A sum of squares for a Heisenberg magnet on an open chain of eight sites

Site i has spin sᵢ and spin vector Sᵢ (ħ = 1). Enclose the lowest eigenvalue E₀ of
  (a) H = S₁·S₂ + 3S₂·S₃ + 3S₃·S₄ + 3S₄·S₅ + 4S₅·S₆ + S₆·S₇ + S₇·S₈, with all spins 1/2
  (b) H = 2S₁·S₂ + 2S₂·S₃ − S₃·S₄ + 3S₄·S₅ − S₅·S₆ + 2S₆·S₇ + 2S₇·S₈, with all spins 1/2

Bounds are rounded outwards (lower ones down, upper ones up). Percentages come from the rounded numbers as printed.

(a) The aim is to write the energy as a constant plus squares A†A, whose means cannot be negative. Write [i j] for 4Sᵢ·Sⱼ. For spins ½, [i j]² = 3 − 2[i j] and [i j][j k] + [j k][i j] = 2[i k]. Let K = 4H = [1 2] + 3[2 3] + 3[3 4] + 3[4 5] + 4[5 6] + [6 7] + [7 8], and take
  A₁ = 10 + 2[2 3] + 3[3 4]
    A₁² = 139 + 32[2 3] + 42[3 4] + 12[2 4]
  A₂ = 8 + [1 2] + [2 3] + [6 7] + [7 8]
    A₂² = 76 + 14[1 2] + 14[2 3] + 14[6 7] + 14[7 8] + 2[1 3] + 2[1 2][6 7] + 2[1 2][7 8] + 2[2 3][6 7] + 2[2 3][7 8] + 2[6 8]
  A₃ = [1 2] + [2 3] − [6 7] − [7 8]
    A₃² = 12 − 2[1 2] + 2[1 3] − 2[1 2][6 7] − 2[1 2][7 8] − 2[2 3] − 2[2 3][6 7] − 2[2 3][7 8] − 2[6 7] + 2[6 8] − 2[7 8]
  A₄ = 11 + 2[4 5] + 3[5 6]
    A₄² = 160 + 36[4 5] + 48[5 6] + 12[4 6]
Let W = 3A₁² + 4A₂² + 4A₃² + 4A₄², and compare it with the energy term by term:
operator | coefficient in W | in 48K
[1 2] | 4·14 + 4·(−2) = 48 | 48
[2 3] | 3·32 + 4·14 + 4·(−2) = 144 | 144
[3 4] | 3·42 = 126 | 144
[4 5] | 4·36 = 144 | 144
[5 6] | 4·48 = 192 | 192
[6 7] | 4·14 + 4·(−2) = 48 | 48
[7 8] | 4·14 + 4·(−2) = 48 | 48
[2 4] | 3·12 = 36 | 0
[1 3] | 4·2 + 4·2 = 16 | 0
[1 2][6 7] | 4·2 + 4·(−2) = 0 | 0
[1 2][7 8] | 4·2 + 4·(−2) = 0 | 0
[2 3][6 7] | 4·2 + 4·(−2) = 0 | 0
[2 3][7 8] | 4·2 + 4·(−2) = 0 | 0
[6 8] | 4·2 + 4·2 = 16 | 0
[4 6] | 4·12 = 48 | 0
1 | 3·139 + 4·76 + 4·12 + 4·160 = 1409 | 0
So 48K = W − 1409 + 18[3 4] − 36[2 4] − 16[1 3] − 16[6 8] − 48[4 6]. As ⟨W⟩ ≥ 0 and each bracket is −3 or 1, 4E₀ ≥ (−1409 − 54 − 36 − 16 − 16 − 48)/48 = −1579/48 ≥ −32.8959.

For an upper bound, take 2a − b + c, where a = (1,2)(3,4)(5,6)(7,8), b = (1,4)(2,3)(5,6)(7,8), c = (1,6)(2,3)(4,5)(7,8) are products of singlets (↑↓ − ↓↑)/√2. Between two of them, Sᵢ·Sⱼ is −3/4 or 3/4 times the overlap if their bonds link i to j in an odd or even number of steps, and otherwise 0. So
  ⟨a|H|a⟩ = (3/4)(−1 − 3 − 4 − 1) = −27/4
  ⟨a|b⟩ = −1/2, ⟨a|H|b⟩ = (−3/8)(−1 − 3 − 3 − 4 − 1) = 9/2
  ⟨a|c⟩ = 1/4, ⟨a|H|c⟩ = (3/16)(−1 − 3 − 3 − 3 − 4 − 1) = −45/16
  ⟨b|H|b⟩ = (3/4)(−3 − 4 − 1) = −6
  ⟨b|c⟩ = −1/2, ⟨b|H|c⟩ = (−3/8)(−3 − 3 − 4 − 1) = 33/8
  ⟨c|H|c⟩ = (3/4)(−3 − 3 − 1) = −21/4
and ⟨H⟩ = [4·(−27/4) − 4·(9/2) + 4·(−45/16) − 6 − 2·(33/8) − 21/4]/[4 − 4·(−1/2) + 4·(1/4) + 1 − 2·(−1/2) + 1] = −7.575.

Hence −8.2240 ≤ E₀ ≤ −7.575, a gap of 8.6% of the trial energy's depth below the spectrum's mean (at 0). Numerically (uncertified) E₀ ≈ −7.7129, so the lower bound has 79% of the slack.

(b) H is unchanged by the site permutation (1 8)(2 7)(3 6)(4 5). Average the ground state over the group that this generates, and write ≃ between operators that then have equal means. Let K = 4H ≃ 4[1 2] + 4[2 3] − 2[3 4] + 3[4 5], and take
  A₁ = 4 + [6 7] + [7 8]
    A₁² = 22 + 6[6 7] + 6[7 8] + 2[6 8] ≃ 22 + 6[2 3] + 6[1 2] + 2[1 3]
  A₂ = 13 + 4[4 5] + [4 6] − 3[5 6]
    A₂² = 247 + 66[4 5] − 88[5 6] ≃ 247 + 66[4 5] − 88[3 4]
Let W = 30A₁² + A₂²:
operator | in W | in 45K
[1 2] | 30·6 = 180 | 180
[2 3] | 30·6 = 180 | 180
[3 4] | −88 | −90
[4 5] | 66 | 135
[1 3] | 30·2 = 60 | 0
1 | 30·22 + 247 = 907 | 0
So 45K ≃ W − 907 − 2[3 4] + 69[4 5] − 60[1 3]. Thus 4E₀ ≥ (−907 − 2 − 207 − 60)/45 = −392/15 ≥ −26.1334.

For an upper bound, take the state with
  S₁ + S₃ (spin 1) and S₂ coupled to spin 1/2 up, with scalar product −1 and ⟨S₁ᶻ⟩ = ⟨S₃ᶻ⟩ = 1/3, ⟨S₂ᶻ⟩ = −1/6
  S₆ + S₈ (spin 1) and S₇ coupled to spin 1/2 up, with scalar product −1 and ⟨S₆ᶻ⟩ = ⟨S₈ᶻ⟩ = 1/3, ⟨S₇ᶻ⟩ = −1/6
  the singlet S₄·S₅ = −3/4
In a group of sites at its largest spin p, Sᵢ acts as sᵢ/p times the group's spin, and an inner bond gives sᵢsⱼ. The moments follow from a rule: if spins p and q are coupled to total spin S with Sᶻ = S, the first has the mean z component [S(S+1) + p(p+1) − q(q+1)]/(2S + 2). A bond between separate factors of the state gives ⟨Sᵢᶻ⟩⟨Sⱼᶻ⟩. This gives ⟨H⟩ = 2·(−1/2) + 2·(−1/2) + 3·(−3/4) + 2·(−1/2) + 2·(−1/2) = −25/4 = −6.25.

Hence −6.5334 ≤ E₀ ≤ −6.25, a gap of 4.5% of the trial energy's depth below the spectrum's mean (at 0). Numerically E₀ ≈ −6.3695, so the lower bound has 58% of the slack.